Ising model on the Kekulé-distorted honeycomb lattice: how to share the energy among clusters

The infinite Kekulé-distorted honeycomb lattice has sites (0,−2), (2,−2), (−2,0), (2,0), (−2,2), (0,2), repeated with periods (7,0) and (0,7), with metric R² = x² + xy + y². Each site has a spin σ = ±1, and H = Σ J σᵢσⱼ, counting each pair once, with couplings labelled by symmetry class.

class | R² | example | pairs per site
1 | 4 | (2,0) to (0,2) | 1
2 | 9 | (2,0) to (5,0) | 1/2
3 | 12 | (−2,0) to (0,2) | 1

Bound the ground-state energy per site, E₀, for (J₁, J₂, J₃) = (3, 1, 2), (12, −9, 8) and (3, 2, 1).

With spatial averages C = ⟨σᵢσⱼ⟩, the energy per site is E = J₁C₁ + (1/2)J₂C₂ + J₃C₃. If a cluster's energy ε averages to E over its symmetry images, then E₀ ≥ min ε. Equal shares divide each coefficient by the number of such terms in the cluster. Optimized shares, from a linear program, move weight between terms that are congruent under the lattice's symmetries. Consistent marginals also allow differences of congruent products that are not in H, which average to zero too. Every bound is checked exactly on all states. The clusters need not be nested, and a site's letter also stands for its value.

sites | cluster | terms in C₁, C₂, C₃ | states up to symmetry
4 | a (2,−2), b (2,0), c (5,0), d (0,2) | 2, 1, 1 | 12
6 | a (2,−2), b (7,−2), c (2,0), d (5,0), e (0,2), f (5,2) | 4, 1, 2 | 24
8 | a (2,−2), b (7,−2), c (−2,0), d (2,0), e (5,0), f (9,0), g (0,2), k (5,2) | 4, 1, 6 | 88
10 | a (0,−2), b (2,−2), c (7,−2), d (9,−2), e (2,0), f (5,0), g (−2,2), k (0,2), l (5,2), m (7,2) | 8, 1, 8 | 288
12 | a (0,−2), b (2,−2), c (7,−2), d (9,−2), e (−2,0), f (2,0), g (5,0), k (9,0), l (−2,2), m (0,2), o (5,2), p (7,2) | 12, 1, 12 | 1120

The 4-site cluster can be checked by hand. The table below lists its states up to symmetry and a flip of all spins, with their sums of the terms in C₁, C₂, C₃, and their energies.
For (3, 1, 2), equal shares for (C₁, C₂, C₃) are (3/2, 1/2, 2), which gives ε₁ ≥ −5/2.
For (12, −9, 8), equal shares are (6, −9/2, 8), which gives ε₂ ≥ −25/2.
For (3, 2, 1), equal shares are (3/2, 1, 1), which gives ε₃ ≥ −3.

abcd | sums of its terms | 2ε₁ | 2ε₂ | 2ε₃
++++ | 2, 1, 1 | 11 | 31 | 10
+++− | 0, 1, −1 | −3 | −25 | 0
++−+ | 2, −1, 1 | 9 | 49 | 6
++−− | 0, −1, −1 | −5 | −7 | −4
+−++ | −2, −1, 1 | −3 | 1 | −6
+−−+ | −2, 1, 1 | −1 | −17 | −2

For (3, 1, 2), take σ = −1 only where 2x − y ≡ 1, 2, 4, 11, 12, 13 mod 14 (12-site cell). Its moments (C₁, C₂, C₃) are (−1/3, −1, −1/3), so E₀ ≤ −13/6. The table gives a lowest state of each cluster under equal shares, and its lower bounds. Gaps, in brackets, are relative to the ordering energy (a uniformly random configuration’s energy minus this one’s), 13/6. Consistent marginals gain nothing over optimized shares on these clusters. An entry “same” repeats the bound to its left.

sites | lowest state | equal | optimized
4 | ++−− | −5/2 (15%) | same
6 | +++−−− | −5/2 (15%) | same
8 | +−−−+++− | −25/6 (92%) | −13/6
10 | +−+−+−−+−+ | −3 (38%) | −13/6
12 | +++−−−++++−+ | −13/6 | same

So E₀ = −13/6. On 8 sites equal shares pick +−−−+++−, which, averaged over the cluster's symmetries, gives ⟨ag⟩ = 1 but ⟨ac⟩ = −1, although these are congruent.

For (12, −9, 8), take σ = +1 only where y ≡ 0 mod 7 (6-site cell). Its moments are (−1/3, 1, −1/3), so E₀ ≤ −67/6. Gaps, in brackets, are relative to the ordering energy, 67/6. Consistent marginals gain nothing over optimized shares on these clusters.

sites | lowest state | equal | optimized
4 | +++− | −25/2 (12%) | same
6 | ++++−− | −25/2 (12%) | same
8 | ++−−−−++ | −115/6 (72%) | −67/6
10 | +−+−++−+−+ | −29/2 (30%) | −67/6
12 | ++++−−−−++++ | −67/6 | same

So E₀ = −67/6.

For (3, 2, 1), take σ = −1 only where x − y ≡ 4, 5 mod 7 (6-site cell). Its moments are (−1, −1, 1), so E₀ ≤ −3. Gaps, in brackets, are relative to the ordering energy, 3. Consistent marginals gain nothing over optimized shares on these clusters.

sites | lowest state | equal | optimized
4 | +−++ | −3 | same
6 | +−−++− | −3 | same
8 | +−−−+++− | −13/3 (44%) | −3
10 | +−+−+−+−+− | −3 | same
12 | +−+−−+−++−+− | −3 | same

So E₀ = −3.

The linear programs for the two largest clusters took 0.1 s on 10 sites and 0.3 s on 12 sites.